Positive kernels for the spin-½ chain with Heisenberg couplings (1/3)^(r − 1) and short-range Ising bonds

Each site n ∈ ℤ has a spin Sₙ of length ½ (ħ = 1), and

H = Σₙ Σᵣ J(r) Sₙ·Sₙ₊ᵣ + Σₙ [SᶻₙSᶻₙ₊₁],

with J(r) = (1/3)^(r − 1) for every r ≥ 1. Bound the ground-state energy per site, e, with no cut-off on the range.

Bounds are rounded outwards (lower ones down, upper ones up), and each term of a lower bound, such as the self-energy, is rounded down. Gaps and percentages come from the printed numbers.

For a block of ℓ adjacent spins with total spin T, let Q(ℓ) = T² ≥ 0. Summed over positions, it holds each pair at distance r < ℓ with weight 2(ℓ − r), and each Sₙ² with weight ℓ. Since J = 1, 1/3, 1/9, 1/27, 1/81, 1/243, … is convex, the numbers a(ℓ) = [J(ℓ − 1) − 2J(ℓ) + J(ℓ + 1)]/2 are positive: a(4) = 2/81, a(5) = 2/243, a(6) = 2/729, a(7) = 2/2187, …. Per site, the sum of a(ℓ)Q(ℓ) over ℓ ≥ 4 is ½G(0) Sₙ² + Σᵣ G(r) Sₙ·Sₙ₊ᵣ, where G equals J for r ≥ 3 and continues inwards along a straight line, G(2) = 5/27, G(1) = 7/27 and G(0) = 1/3. G is called a positive kernel because this operator is nonnegative. Odd blocks have half-integer spin and Q ≥ 3/4, so it is even at least (3/4)[a(5) + a(7) + …] ≥ 0.0069.

Taking that operator out of H leaves J − G = 20/27 at r = 1 and 4/27 at r = 2, the short-range terms, and the self-energy −(1/6) Sₙ² = −1/8. Apart from that constant, this is the sum of the translates of

K = (10/27) (S₁·S₂ + S₂·S₃) + (4/27) S₁·S₃ + (1/2) (Sᶻ₁Sᶻ₂ + Sᶻ₂Sᶻ₃),

and so at least K's lowest level per site. The sectors of K begin at −(13 + √601)/72 ≈ −0.52105 for total Sᶻ = ±½ (3 states) and 17/36 ≈ 0.472 for ±3/2 (1). So e ≥ −0.5211 − 0.125 + 0.0069 = −0.6392.

A matrix-product state of bond dimension 24, with blocks of over 49 spins bounded piecewise by Cauchy–Schwarz, gives e ≤ −0.565. It has ⟨Q(4)⟩ = 0.89, ⟨Q(5)⟩ = 1.12, ⟨Q(6)⟩ = 1.10, ⟨Q(7)⟩ = 1.31 and ⟨Q(12)⟩ = 1.65. Its Σ a(ℓ)[⟨Q(ℓ)⟩ − min Q(ℓ)] over 4 ≤ ℓ ≤ 49 is 0.029, which is 39% of the gap from −0.565 down to −0.6392.

Using only blocks with ℓ ≥ 6 gives G(0), …, G(4) ≈ 0.0535, 0.0453, 0.0370, 0.0288, 0.02058, so J − G ≈ 0.9547, 0.2963, 0.0823, 0.0165. Sharing each remaining term unevenly among its copies on five spins gives

K = 0.15 S₁·S₂ + 0.32735 S₂·S₃ + 0.32735 S₃·S₄ + 0.15 S₄·S₅ + 0.05 S₁·S₃ + 0.1963 S₂·S₄ + 0.05 S₃·S₅ + 0.04115 S₁·S₄ + 0.04115 S₂·S₅ + 0.0165 S₁·S₅ + 0.1 Sᶻ₁Sᶻ₂ + 0.4 Sᶻ₂Sᶻ₃ + 0.4 Sᶻ₃Sᶻ₄ + 0.1 Sᶻ₄Sᶻ₅.

The sectors of K begin at −0.57523 for total Sᶻ = ±½, −0.324 for ±3/2 and 0.58745 for ±5/2. So e ≥ −0.5753 − 0.0201 (self-energy) + 0.0007 (odd blocks) − 0.0001 (rounding of the couplings) = −0.5948.

Below, couplings that fit in a cluster are bounded by minimizing over density matrices with equal left and right marginals. The longer ones are each set to their least value, −0.75 J(r), or absorbed in a kernel that equals J at those distances. It is the straight line, or an optimized one that may hold any squares of weighted sums of 25 adjacent spins and reweight the odd blocks. A gap is the distance to −0.565 as a fraction of |e| ≈ 0.565.

spins | ΣJ beyond the cluster | bond by bond | gap | straight line | gap | optimized | gap | its time
3 | 0.17 | −0.725 | 28% | −0.6392 | 13% | −0.636 | 13% | 0.1 s
4 | 0.056 | −0.696 | 23% | −0.636 | 13% | −0.635 | 12% | 0.2 s
5 | 0.019 | −0.604 | 6.9% | −0.5941 | 5.2% | −0.594 | 5.1% | 0.2 s
6 | 0.0062 | −0.600 | 6.2% | −0.594 | 5.1% | −0.594 | 5.1% | 0.2 s
7 | 0.0021 | −0.581 | 2.8% | −0.580 | 2.7% | −0.580 | 2.7% | 0.4 s
8 | 0.00069 | −0.581 | 2.8% | −0.580 | 2.7% | −0.580 | 2.7% | 3 s

Altogether −0.580 ≤ e ≤ −0.565. The lower bound comes from the table's optimized entry for eight spins, by a separate certificate that is not printed. On eight spins the treatment of the far bonds hardly matters. The kernels there, and the uncertified means of Sₙ·Sₙ₊ᵣ, are:

r | J | straight-line G | optimized G | mean with the optimized G | in the trial state
0 | – | 0.00290 | 0.00331 | – | –
1 | 1.0 | 0.00259 | 0.00287 | −0.441 | −0.425
2 | 0.33 | 0.00229 | 0.00259 | 0.197 | 0.192
3 | 0.11 | 0.00198 | 0.00220 | −0.186 | −0.163
4 | 0.037 | 0.00168 | 0.00187 | 0.156 | 0.135
5 | 0.012 | 0.00137 | 0.00153 | −0.186 | −0.127
6 | 0.0041 | 0.00107 | 0.00117 | 0.197 | 0.119
7 | 0.0014 | 0.00076 | 0.00085 | −0.441 | −0.116